A donor in a flat parabolic dot and a perpendicular magnetic field

The confinement has ω_x = 0.25 and ω_y = 0.5, and B = 1 lies along z. In effective atomic units and without spin, H = ½(p + A)² + 0.03125x² + 0.125y² − 1/r, with A = (−(2/3)y, (1/3)x). Enclose E, the lowest level with even parity under (x, y) → (−x, −y), in the 2D continuum.

Bounds, including intermediate ones, are rounded outwards (lower ones down, upper ones up). Gaps and percentages come from the printed numbers.

Expanded, H = H₀ − 1/r with H₀ = ½p² + (25/288)x² + (25/72)y² + (1/3)x p_y − (2/3)y p_x. Its normal modes have Ω⁴ − 1.3125Ω² + 1/64 = 0, or Ω = 0.10961 and 1.1404. So its spectrum in the sector starts at E₀ = 0.625.

By the diamagnetic inequality, 0.4955(p + A)² − 1/r ≥ −2/0.991. The rest of H is at least 0.035, so E ≥ −1.984. Giving 0.175p² to the attraction puts its level n = 1/2 at −2/0.35. Then H₀ − 0.175p² has Ω⁴ − (581/576)Ω² + 1.2056e-5 = 0, or Ω = 0.003457 and 1.004, so it's at least 0.503. Together, E ≥ −5.212. From above, the trial function e^(−λr) with n, m = 1/2, 0 has ⟨H⟩ = 0.5λ² − 2λ + (125/384)/λ², and λ = 2.1 gives E ≤ −1.921.

To prove E ≥ ε, show that H − ε has no negative eigenvalue. For a share t of the kinetic energy, write H − ε = [t(p² + λ²)/2 − 1/r] + W. The bracket is diagonal in the Sturmians, which are Coulomb functions with the common exponent λ and ⟨1/r⟩ = 1. Its entries are tλn − 1, with n = radial nodes + |m| + ½, so only the first few are negative. If W ≥ 0, then W ≥ WP(PWP)⁻¹PW for any projector P (Aronszajn), and with P on a few Sturmians that leaves a finite matrix. For one function φ, with w = ⟨s, Wφ⟩ on each Sturmian s, the determinant changes sign, so that one negative eigenvalue is lifted, if ⟨φ, Wφ⟩ + Σw²/(tλn − 1) < 0. Sturmians left out of a table have w = 0.

Take t = 0.35, λ = 2.2 and ε = −2.012. Then H₀ − 0.175p² has Ω⁴ − (581/576)Ω² + 1.205633e-5 = 0, or Ω = 0.003457270 and 1.004325, so it's at least 0.50389. That is at least ε + tλ²/2 = −1.165, so W ≥ 0. For the single Sturmian φ with n, m = 1/2, 0,
  Wφ = [0.715/r − 0.408 + (25/288)x² + (25/72)y² + (1/3)x p_y − (2/3)y p_x]φ.
The table has each operator's element between s and φ at λ = 1. By scaling, w is their sum with the weights −0.408/2.2 ≈ −0.18545, (25/288)/2.2³ ≈ 0.0081523, (25/72)/2.2³ ≈ 0.032609, (1/3)/2.2 ≈ 0.15152 and (−2/3)/2.2 ≈ −0.30303, plus 0.715 for s = φ.
s (n, m) | overlap | x² | y² | x p_y | y p_x | w | tλn − 1 | w²/(tλn − 1)
1/2, 0 | 1/2 | 3/8 | 3/8 | 0 | 0 | 0.6376 | −0.615 | −0.6610
3/2, 0 | −1/2 | −9/8 | −9/8 | 0 | 0 | 0.04687 | 0.155 | 0.01417
5/2, 0 | 0 | 9/8 | 9/8 | 0 | 0 | 0.04586 | 0.925 | 0.0023
5/2, 2 | 0 | 5√6/16 | −5√6/16 | √6/8 | √6/8 | −0.06511 | 0.925 | 0.0046
5/2, −2 | 0 | 5√6/16 | −5√6/16 | −√6/8 | −√6/8 | 0.02767 | 0.925 | 8.3e-4
7/2, 0 | 0 | −3/8 | −3/8 | 0 | 0 | −0.01529 | 1.695 | 1.4e-4
7/2, 2 | 0 | −√30/16 | √30/16 | 0 | 0 | 0.008372 | 1.695 | 4.1e-5
7/2, −2 | 0 | −√30/16 | √30/16 | 0 | 0 | 0.008372 | 1.695 | 4.1e-5
The last column and ⟨φ, Wφ⟩ = 0.6376 add up to −0.0013 < 0. That lifts the bracket's only negative entry, so E ≥ −2.012.

A mixture φ = Σ c·s does better, at t = 0.35, λ = 3 and ε = −1.96. Then H₀ − 0.175p² has Ω⁴ − (581/576)Ω² + 1.205633e-5 = 0, or Ω = 0.003457270 and 1.004325, so it's at least 0.50389. That covers ε + tλ²/2 = −0.385. With ⟨X⟩ for ⟨s, Xφ⟩ at λ = 3,
  w = ⟨s, Wφ⟩ = 1.95·n·c − 2.54⟨1⟩ + (25/288)⟨x²⟩ + (25/72)⟨y²⟩ + (1/3)⟨x p_y⟩ − (2/3)⟨y p_x⟩.
s (n, m) | c | ⟨1⟩ | ⟨x²⟩ | ⟨y²⟩ | ⟨x p_y⟩ | ⟨y p_x⟩ | w | tλn − 1 | w²/(tλn − 1)
1/2, 0 | 6 | 1.167 | 0.1250 | 0.1250 | 0 | 0 | 2.940 | −0.475 | −18.20
3/2, 0 | −1 | −1.500 | −0.4306 | −0.4306 | 0 | 0 | 0.6981 | 0.575 | 0.8476
5/2, 0 | 0 | 0.3333 | 0.5417 | 0.5417 | 0 | 0 | −0.6115 | 1.625 | 0.2301
5/2, 2 | 0 | 0 | 0.3119 | −0.3119 | 0.8165 | 0.8165 | −0.3534 | 1.625 | 0.077
5/2, −2 | 0 | 0 | 0.3119 | −0.3119 | −0.8165 | −0.8165 | 0.1909 | 1.625 | 0.022
7/2, 0 | 0 | 0 | −0.2917 | −0.2917 | 0 | 0 | −0.1266 | 2.675 | 0.0060
7/2, 2 | 0 | 0 | −0.2155 | 0.2155 | −0.2282 | −0.2282 | 0.1322 | 2.675 | 0.0065
7/2, −2 | 0 | 0 | −0.2155 | 0.2155 | 0.2282 | 0.2282 | −0.01995 | 2.675 | 1.5e-4
9/2, 0 | 0 | 0 | 0.05556 | 0.05556 | 0 | 0 | 0.02411 | 3.725 | 1.6e-4
9/2, 2 | 0 | 0 | 0.04392 | −0.04392 | 0 | 0 | −0.01144 | 3.725 | 3.5e-5
9/2, −2 | 0 | 0 | 0.04392 | −0.04392 | 0 | 0 | −0.01144 | 3.725 | 3.5e-5
Here Σ cw = 16.94 and the last column sums to −17.01. Their total is negative, so E ≥ −1.96.

Now P takes all Sturmians with n ≤ N. The upper bound is Rayleigh–Ritz's in the same shells, with its own λ, and both are checked in interval arithmetic.
N | functions | λ | t | lower | upper | gap/binding | seconds, given λ
1/2 | 1 | 2.1 | 0.35 | −1.965 | −1.9211 | 0.017 | 0.01
3/2 | 2 | 2.6 | 0.35 | −1.943 | −1.9240 | 0.0074 | 0.01
5/2 | 5 | 2.2 | 0.35 | −1.92972 | −1.92865 | 4.2e-4 | 0.01
9/2 | 13 | 3 | 0.35 | −1.928898 | −1.9288754 | 8.8e-6 | 0.01
13/2 | 25 | 3 | 0.35 | −1.92888074 | −1.92888024 | 2.0e-7 | 0.01
The binding energy obeys 2.55388024 ≤ E₀ − E ≤ 2.55388074, and relative gaps use its lower end. The earlier lower bounds fall short of the best upper one by 2.2% (diamagnetic inequality), 129% (shared kinetic energy), 3.3% (one-function projection) and 1.2% (mixture).

Perturbation theory from −2 adds 125/1536 at first order, and −0.007313 (|m| = 0) and −0.006616 (|m| = 2) at second order. Its total, −1.93255, is below the best lower bound by 0.14% of the binding energy.

The best Ritz function's moments (uncertified), with the first trial's in brackets, are ⟨1/r⟩ ≈ 4.13 (4.20), ⟨x²⟩ ≈ 0.168 (0.170), ⟨y²⟩ ≈ 0.163 (0.170) and ⟨L_z⟩ ≈ 7.36e-4 (0). The weights of abs(m) = 0 and 2 are 0.9989 and 0.0011.

Other levels, bounded the same way:
sector | level | lower | upper | level − E ≥ | ≤
odd m | 1 | −0.0210 | −0.0209 | 1.9078 | 1.9080

Varying a factor on the confining frequencies:
factor | E₀ | binding at least | at most
0.3 | 0.5125 | 2.4652 | 2.4654
0.7 | 0.5647 | 2.5068 | 2.5069
1 | 0.625 | 2.5538 | 2.5539
1.4 | 0.725 | 2.6297 | 2.6298